Four particles with an exponential well: the lowest level of each permutation symmetry

Four particles of equal mass move in the three-dimensional continuum at zero total momentum, with H = Σpᵢ²/2m + Σv(rᵢⱼ) over 6 pairs and v(r) = −4 exp(−r). Units are ħ = m = 1. Functions of their positions are sorted by Young diagrams, from the symmetric [4] to the antisymmetric [1,1,1,1]. Bound the bottom E of the spectrum for each diagram. Which orderings follow?

Bounds and ranges are rounded outwards (lower ends down, upper ends up). Gaps come from the printed numbers.

Pairs. At zero total momentum H is the sum over pairs of ap² + v with a = 2/4 (Hall–Post), so an even pair is above that operator's lowest even level, and an odd pair above its lowest odd one (0 if there is none). These are at least −0.7287 and −0.0379. On average, even pairs outnumber odd ones by the diagram's content, Σ(column − row).
Stars. H is also half the sum, over each choice of a central particle, of the others moving independently around it in ap² + v with a = 1/3 (Lévy-Leblond). They must fill its levels as if each column of the diagram were one kind of fermion. Let Fₙ be the sum of the lowest n states; labels such as 1p count the levels within a partial wave. A column of length n then contributes [(4 − n)Fₙ + nFₙ₋₁]/2. The lowest states are at or above −0.9923 (1s) and −0.2290 (1p ×3).
diagram | content | even, odd pairs | pairs: E ≥
[4] | 6 | 6, 0 | −4.373
[3,1] | 2 | 4, 2 | −2.991
[2,2] | 0 | 3, 3 | −2.300
[2,1,1] | −2 | 2, 4 | −1.609
[1,1,1,1] | −6 | 0, 6 | −0.228
Stars beat pairs for none of these; for [1,1,1,1] they give 2 F₃ ≥ −2.901.

Upper bounds come from one determinant for each column, a product that has exactly that symmetry because the columns fill nested sets of oscillator orbitals, the lowest being exp(−r²/2s), filled in the order x, y, z, xx, xy, xz, yy, …. With Q quanta, their internal kinetic energy is (Q + 4.5)/2s, and their potential energy is a sum of Talmi integrals Iₖ, the means of v in the densities r²ᵏ exp(−r²/2s). As v is concave in r², any tangent α + λr² lies above it, and that solvable problem bounds E from the same side (envelope theory). The gap to the best lower bound is relative to the size of the lower bound. Where no s binds, separated particles give 0.
diagram | Q | ⟨V⟩ | s | E ≤ | envelope: E ≤ | gap
[4] | 0 | 6I₀ | 0.568 | −4.155 | −2.556 | 5.0%
[3,1] | 1 | 4I₀ + 2I₁ | 0.744 | −2.517 | −0.907 | 16%
[2,2] | 2 | (11/4)I₀ + (5/2)I₁ + (3/4)I₂ | 1.01 | −1.255 | – | 45%
[2,1,1] | 2 | 2I₀ + 4I₁ | 1.01 | −1.106 | – | 31%
[1,1,1,1] | 3 | 6I₁ | – | 0 | – | –

What follows. The bounds order 9 of the 10 pairs of diagrams, through chains of these steps: [4] is below [3,1]; [3,1] is below [2,2] and [2,1,1]; [2,2] and [2,1,1] are below [1,1,1,1]. The step from [4] to [3,1] costs between 1.16 and 1.86.